Exact dimer ground states of a spin-½ chain with two dimers per cell

Each cell n ∈ ℤ has spins aₙ, bₙ, cₙ and dₙ of length ½ (ħ = 1), in that order. With Tₙ = aₙ + bₙ and Uₙ = cₙ + dₙ,

H = D + λV, D = Σₙ [0.5 Tₙ² + 0.5 Uₙ²], V = Σₙ [dₙ·Tₙ₊₁ + cₙ·Tₙ + aₙ·Uₙ − bₙ₊₁·Uₙ].

Singlets on these dimers have energy 0. Bracket the range −λ₋ ≤ λ ≤ λ₊ in which no state is lower.

Bounds are rounded outwards (lower ones down, upper ones up), but values after ≈ are rounded to the nearest. Percentages come from the printed bounds.

If C is a spin, or a sum of spins, outside a dimer of total spin T, and has length at most ℓ, then −r T²/2 ≤ C·T ≤ ℓ T²/2, with r = 1 for ℓ = ½ and ℓ + 1 otherwise, the triplet being the worst case. H ≥ 0 as long as each dimer's term in D pays for its terms in λV.

For λ > 0, the terms of V, grouped by dimer, obey (dₙ₋₁ + cₙ)·Tₙ ≥ −2 Tₙ²/2 and aₙ·Uₙ − bₙ₊₁·Uₙ ≥ −(1 + 1/2) Uₙ²/2, so λ₊ ≥ 1/2. H is also the sum of the translates of

0.5 T₂² + (1/6) U₁² + (1/3) U₂² + λ[d₁·T₂ + c₂·T₂ + a₂·U₂ − b₂·U₁],

which on c₁…d₂ first turns negative at |λ| = 0.7160 for total spin 0, 0.6578 for 1 and 0.8295 for 2 (and no sooner for any other), so λ₊ ≥ 0.657.

Any state with ⟨λV⟩ < 0 wins once |λ| > ⟨D⟩/|⟨V⟩|. Trial states that gained little or nothing are left out. As a product state that repeats every two cells, couple d₁ + c₂ (spin 1) with a₂ to total spin ½, pointing down, so that, for example, ⟨d₁·a₂⟩ = −1/2, ⟨dᶻ₁⟩ = −1/3 and ⟨aᶻ₂⟩ = 1/6; likewise d₂ + c₃ with a₃, pointing up; point b₂ up and b₁ down. Per cell this has ⟨D⟩ = 53/36 and ⟨V⟩ = −16/9, so λ₊ ≤ 53/64 ≈ 0.8281. The best state of a finite run, with singlets elsewhere, gives λ₊ ≤ 0.7795 on c₁…b₃ (total spin 1), 0.7514 on c₁…d₃ (1) and 0.7363 on c₁…b₄ (1). Matrix-product states of bond dimension χ give λ₊ ≤ 0.8693/1.2038 ≤ 0.7222 (χ = 8), 0.61501/0.86236 ≤ 0.7132 (χ = 16) and 0.59484/0.83517 ≤ 0.7123 (χ = 32). The shares printed above for c₁…d₂ are rounded, so its optimized bound below is higher. Sharing each term among its copies in a cluster, equally or optimally, gives these lower bounds on λ₊:

best cluster tried of each length | equal shares | optimized | short of 0.7123 by | time
c₁…d₂ | 0.633 | 0.660 | 7.3% | 0.03 s
b₁…d₂ | 0.633 | 0.660 | 7.3% | 0.03 s
a₁…d₂ | 0.578 | 0.674 | 5.4% | 0.05 s
a₁…a₃ | 0.578 | 0.674 | 5.4% | 0.09 s
c₁…d₃ | 0.625 | 0.686 | 3.7% | 0.2 s
b₁…d₃ | 0.625 | 0.686 | 3.7% | 0.9 s
a₁…d₃ | 0.618 | 0.692 | 2.8% | 5 s

So 0.692 ≤ λ₊ ≤ 0.7123. The lower bound comes from the row a₁…d₃, and the upper from the state with χ = 32, by separate certificates that are not printed.

For λ < 0, the terms of −V, grouped by dimer, obey −(dₙ₋₁ + cₙ)·Tₙ ≥ −Tₙ²/2 and bₙ₊₁·Uₙ − aₙ·Uₙ ≥ −(1 + 1/2) Uₙ²/2, so λ₋ ≥ 2/3. H is also the sum of the translates of

0.375 T₂² + 0.125 T₃² + 0.125 U₁² + 0.375 U₂² + λ[0.5 d₁·T₂ + 0.5 d₂·T₃ + c₂·T₂ + a₂·U₂ − 0.5 b₂·U₁ − 0.5 b₃·U₂],

which on c₁…b₃ first turns negative at |λ| = 1.0665 for total spin 0, 0.9088 for 1, 0.9091 for 2 and 1.2727 for 3 (and no sooner for any other), so λ₋ ≥ 0.908.

As a product state that repeats every two cells, couple c₁ + a₂ (spin 1) with b₂ to total spin ½, pointing up, so that, for example, ⟨c₁·b₂⟩ = −1/2, ⟨cᶻ₁⟩ = 1/3 and ⟨bᶻ₂⟩ = −1/6; couple c₂ with b₃ to a singlet, so that ⟨c₂·b₃⟩ = −3/4; point a₁, d₁, d₂ up. Per cell this has ⟨D⟩ = 4/3 and ⟨V⟩ = 29/24, so λ₋ ≤ 32/29 ≈ 1.1034. Finite runs give λ₋ ≤ 1.0653 on c₁…b₃ (total spin 2), 1.0160 on c₁…d₃ (1) and 0.9936 on a₁…d₃ (2). Matrix-product states give λ₋ ≤ 1.3936/1.4721 ≤ 0.9467 (χ = 4) and 1.3429/1.4252 ≤ 0.9423 (χ = 8). The shares printed above for c₁…b₃ are rounded, so its optimized bound below is higher. Clusters give these lower bounds on λ₋:

best cluster tried of each length | equal shares | optimized | short of 0.9423 by | time
c₁…d₂ | 0.877 | 0.878 | 6.8% | 0.03 s
b₁…d₂ | 0.877 | 0.878 | 6.8% | 0.03 s
c₁…b₃ | 0.763 | 0.910 | 3.4% | 0.06 s
c₁…c₃ | 0.796 | 0.913 | 3.1% | 0.1 s
c₁…d₃ | 0.839 | 0.919 | 2.5% | 0.2 s
b₁…d₃ | 0.839 | 0.919 | 2.5% | 0.8 s
c₁…b₄ | 0.8319 | 0.927 | 1.6% | 4 s

So 0.927 ≤ λ₋ ≤ 0.9423. The lower bound comes from the row c₁…b₄, and the upper from the state with χ = 8, by separate certificates that are not printed.